Proving the ground-state spin of a seven-site cluster with 15 bonds as a hopping varies

The seven sites have one orbital each, and the 15 bonds are 1–2–…–7, 1–6, 1–7, 2–5, 2–6, 2–7, 3–5, 3–6, 4–7 and 5–7. The Hamiltonian is H = −t Σ hᵢⱼ + U Σ nᵢ↑nᵢ↓, where hᵢⱼ = Σσ (c†ᵢσ cⱼσ + h.c.) hops along a bond. Here t = 1 and U = 8, so energies are in units of t.

Let H(λ) be this Hamiltonian with the hopping on 3–4 multiplied by λ. E(S) is the finite model's lowest energy with four electrons and total spin S. Which spin is lowest at each point of 0.2 ≤ λ ≤ 0.8?

Lower bounds are rounded down, intervals where the spin is proved are rounded inwards, and those that contain a crossing outwards. Percentages come from the printed intervals.

Values on a grid prove nothing in between, but each E is a minimum of functions linear in λ, and so is concave. It therefore lies above the chord through any two lower bounds, between their points, and below the straight line ⟨H(λ)⟩ of any one trial state, whose slope is that state's hopping energy on the scaled bonds per unit λ. The lower bounds below come from verified Cholesky factorizations (the numbers of multiplets are 196 for S = 0 and 210 for S = 1; 0.2 s in all), and the lines from the lowest state at each point, rounded upwards.

λ | E(0) ≥ | line above E(0) | E(1) ≥ | line above E(1) | other spins ≥
0.2 | −8.0460 | −7.9843 − 0.3077λ | −8.2373 | −8.2647 + 0.1374λ | −4.6659
0.5 | −8.1915 | −7.8715 − 0.6397λ | −8.2138 | −8.2228 + 0.0183λ | −4.6232
0.535 | −8.2144 | −7.8562 − 0.6693λ | −8.2134 | −8.2153 + 0.0039λ | −4.6365
0.8 | −8.4165 | −7.7423 − 0.8426λ | −8.2271 | −8.1403 − 0.1084λ | −4.7466

The lines above E(1) from λ = 0.2 and 0.5 meet at λ ≈ 0.3518, at a height of −8.2164. The nearest rival chord, under E(0), is at −8.1196 there and clears both ends too, so S = 1 on that whole interval. Between λ = 0.5 and 0.535, the chord under E(0) minus the line −8.2228 + 0.0183λ above E(1) goes from 0.02215 to −0.0013905, which gives S = 1 from 0.5 up to 0.532. Between λ = 0.8 and 0.535, the chord under E(1) minus the line −7.7423 − 0.8426λ above E(0) goes from 0.18928 to −0.020309, which gives S = 0 from 0.8 down to 0.561. The points were chosen one at a time, each near the middle of a long stretch that was still open. Using every interval's chords and the lines from its two ends, they decide this much:

point added | proved | share of the range left open
0.2 and 0.8 | S = 1 on (0.2, 0.453); S = 0 on (0.58, 0.8) | 21%
0.5 | S = 1 on (0.2, 0.528); S = 0 on (0.538, 0.8) | 1.7%
0.535 | S = 1 on (0.2, 0.53319); S = 0 on (0.53372, 0.8) | 0.088%

The triplet and the singlet cross somewhere in 0.53319 ≤ λ ≤ 0.53372. At λ = 0.535 their lines' slopes are 0.0039 and −0.6693, so raising λ favours the singlet.